Which solvable potential comes closest to a Cornell potential with a Gaussian contact term for bottomonium?

In the continuum in three dimensions, H = −0.2∇² + V(r), in GeV and GeV⁻¹, for two quarks of mass 5, with V(r) = −0.5/r + 0.18r + 0.2e^(−r²). With n radial nodes, bound the levels (n = 1, ℓ = 0), (n = 0, ℓ = 2), (n = 1, ℓ = 1) and (n = 2, ℓ = 0) by pointwise comparison with solvable potentials. Errors, in brackets, are relative to the kinetic energy.

Bounds are rounded outwards (lower ones down, upper ones up). Errors and the gap come from the printed numbers.

Let U be V plus the centrifugal term. If U − W ≥ c everywhere, min–max puts each level above c plus W's level, and U − W ≤ c puts it below. Each c is proved in interval arithmetic, for rounded parameters. Only some of the forms tried are listed. On each side the last is the best, leaving aside any that barely improves on a simpler one. Errors are measured from the middle of the node count's interval.

For n = 1, ℓ = 0, U = −0.5/r + 0.18r + 0.2e^(−r²), and a validated node count gives 0.4680 < E < 0.4681, with a kinetic energy near 0.377.
- The Coulomb form, W = 0.2[s(s − 1)/r² − b/r], has the level 0.2[−b²/(2n + 2s)²]. With s = 1 and b = 4.64: W = −0.928/r and U − W ≥ 0.5688, tightest at r ≈ 1.7. Adding 0.2[−(4.64/4)²] ≈ −0.2691 gives E ≥ 0.299 (45%).
- The Pöschl–Teller form, W = 0.2[α²s(s − 1)/sinh²(αr) − α²b(b + 1) sech²(αr)], has the level 0.2[−α²(b − s − 2n)²] if b > s + 2n. With α = 0.7, s = 0.63 and b = 3.55: W = −0.0228438/sinh²(0.7r) − 1.582945 sech²(0.7r) and U − W ≥ 0.4329, tightest at r ≈ 0.19 and 2.4. Adding 0.2[−(0.7·0.92)²] ≈ −0.08295 gives E ≥ 0.349 (32%).
- From below, the search found no gain from moving s away from 1 in the Coulomb form.
- The oscillator form, W = 0.2[s(s − 1)/r² + b²r²], has the level 0.2[b(4n + 2s + 1)]. With s = 1 and b = 0.479: W = 0.0458882r² and U − W ≤ −0.0335, tightest at r ≈ 2.7. Adding 0.2[0.479·7] ≈ 0.6706 gives E ≤ 0.638 (45%).
- The trigonometric Rosen–Morse form, W = 0.2[s(s − 1)α²/sin²(αr) − bα cot(αr)], has the level 0.2[−b²/(2n + 2s)² + α²(n + s)²] inside a wall at π/α. With α = 0.65, s = 1.01 and b = 2.57: W = 0.00085345/sin²(0.65r) − 0.3341 cot(0.65r) and U − W ≤ 0.2402, tightest at r ≈ 0.29 and 2.9. Adding 0.2[1.3065² − (2.57/4.02)²] ≈ 0.2596 gives E ≤ 0.500 (8.5%).
- From above, the search found no gain from moving s away from 1 in the oscillator form.
The gap is 40%. This is how far the two best curves lie from U:
r | 0.28 | 0.88 | 2.5 | 3.3 | 4.2
probability inside r | 2% | 15% | 52% | 85% | 98%
Pöschl–Teller, below | 0.127 | 0.410 | 0.001 | 0.072 | 0.222
trigonometric Rosen–Morse, above | 0.001 | 0.042 | 0.009 | 0.015 | 0.374

For n = 0, ℓ = 2, U = −0.5/r + 0.18r + 0.2e^(−r²) + 1.2/r², and a validated node count gives 0.59671 < E < 0.59672, with a kinetic energy near 0.331.
- Coulomb, with s = 3 and b = 7.59: W = 1.2/r² − 1.518/r and U − W ≥ 0.8567, tightest at r ≈ 2.4. Adding 0.2[−(7.59/6)²] ≈ −0.3200 gives E ≥ 0.536 (18%).
- Pöschl–Teller, with α = 0.26, s = 2.7 and b = 8.59: W = 0.0620568/sinh²(0.26r) − 1.113751912 sech²(0.26r) and U − W ≥ 1.06176, tightest at r ≈ 1.7 and 3.3. Adding 0.2[−(0.26·5.89)²] ≈ −0.46904 gives E ≥ 0.5927 (1.2%).
- Oscillator, with s = 3 and b = 0.48: W = 1.2/r² + 0.04608r² and U − W ≤ −0.0349, tightest at r ≈ 2.7. Adding 0.2[0.48·7] ≈ 0.6720 gives E ≤ 0.638 (12%).
- Trigonometric Rosen–Morse, with α = 0.36, s = 3.72 and b = 8.21: W = 0.262268928/sin²(0.36r) − 0.59112 cot(0.36r) and U − W ≤ 0.48592, tightest at r ≈ 1.6 and 3.3. Adding 0.2[1.3392² − (8.21/7.44)²] ≈ 0.11515 gives E ≤ 0.6011 (1.3%).

For n = 1, ℓ = 1, U = −0.5/r + 0.18r + 0.2e^(−r²) + 0.4/r², and a validated node count gives 0.7123 < E < 0.7124, with a kinetic energy near 0.372.
- Coulomb, with s = 2 and b = 7.5: W = 0.4/r² − 1.5/r and U − W ≥ 0.8492, tightest at r ≈ 2.4. Adding 0.2[−(7.5/6)²] ≈ −0.3125 gives E ≥ 0.536 (47%).
- Pöschl–Teller, with α = 0.26, s = 1.65 and b = 9.06: W = 0.0145002/sinh²(0.26r) − 1.232261472 sech²(0.26r) and U − W ≥ 1.0961, tightest at r ≈ 0.95 and 3.8. Adding 0.2[−(0.26·5.41)²] ≈ −0.3957 gives E ≥ 0.700 (3.3%).
- Oscillator, with s = 2 and b = 0.412: W = 0.4/r² + 0.0339488r² and U − W ≤ 0.0729, tightest at r ≈ 3.3. Adding 0.2[0.412·9] ≈ 0.7416 gives E ≤ 0.815 (28%).
- Trigonometric Rosen–Morse, with α = 0.4, s = 2.57 and b = 6.2: W = 0.1291168/sin²(0.4r) − 0.496 cot(0.4r) and U − W ≤ 0.4764, tightest at r ≈ 1.1 and 4.0. Adding 0.2[1.428² − (6.2/7.14)²] ≈ 0.2570 gives E ≤ 0.734 (5.8%).

For n = 2, ℓ = 0, U = −0.5/r + 0.18r + 0.2e^(−r²), and a validated node count gives 0.7994 < E < 0.7995, with a kinetic energy near 0.430.
- Coulomb, with s = 1 and b = 7.5: W = −1.5/r and U − W ≥ 0.8492, tightest at r ≈ 2.4. Adding 0.2[−(7.5/6)²] ≈ −0.3125 gives E ≥ 0.536 (61%).
- Pöschl–Teller, with α = 0.45, s = 0.59 and b = 6.3: W = −0.00979695/sinh²(0.45r) − 1.862595 sech²(0.45r) and U − W ≥ 0.7807, tightest at r ≈ 0.19 and 3.6. Adding 0.2[−(0.45·1.71)²] ≈ −0.1184 gives E ≥ 0.662 (32%).
- Oscillator, with s = 1 and b = 0.374: W = 0.0279752r² and U − W ≤ 0.1485, tightest at r ≈ 3.8. Adding 0.2[0.374·11] ≈ 0.8228 gives E ≤ 0.972 (40%).
- Trigonometric Rosen–Morse, with α = 0.48, s = 1.15 and b = 3.43: W = 0.0079488/sin²(0.48r) − 0.32928 cot(0.48r) and U − W ≤ 0.4705, tightest at r ≈ 0.37 and 4.3. Adding 0.2[1.512² − (3.43/6.3)²] ≈ 0.3979 gives E ≤ 0.869 (16%).

By these comparisons, the step from (n = 1, ℓ = 0) up to (n = 0, ℓ = 2) is between 0.09 and 0.26, which proves their order.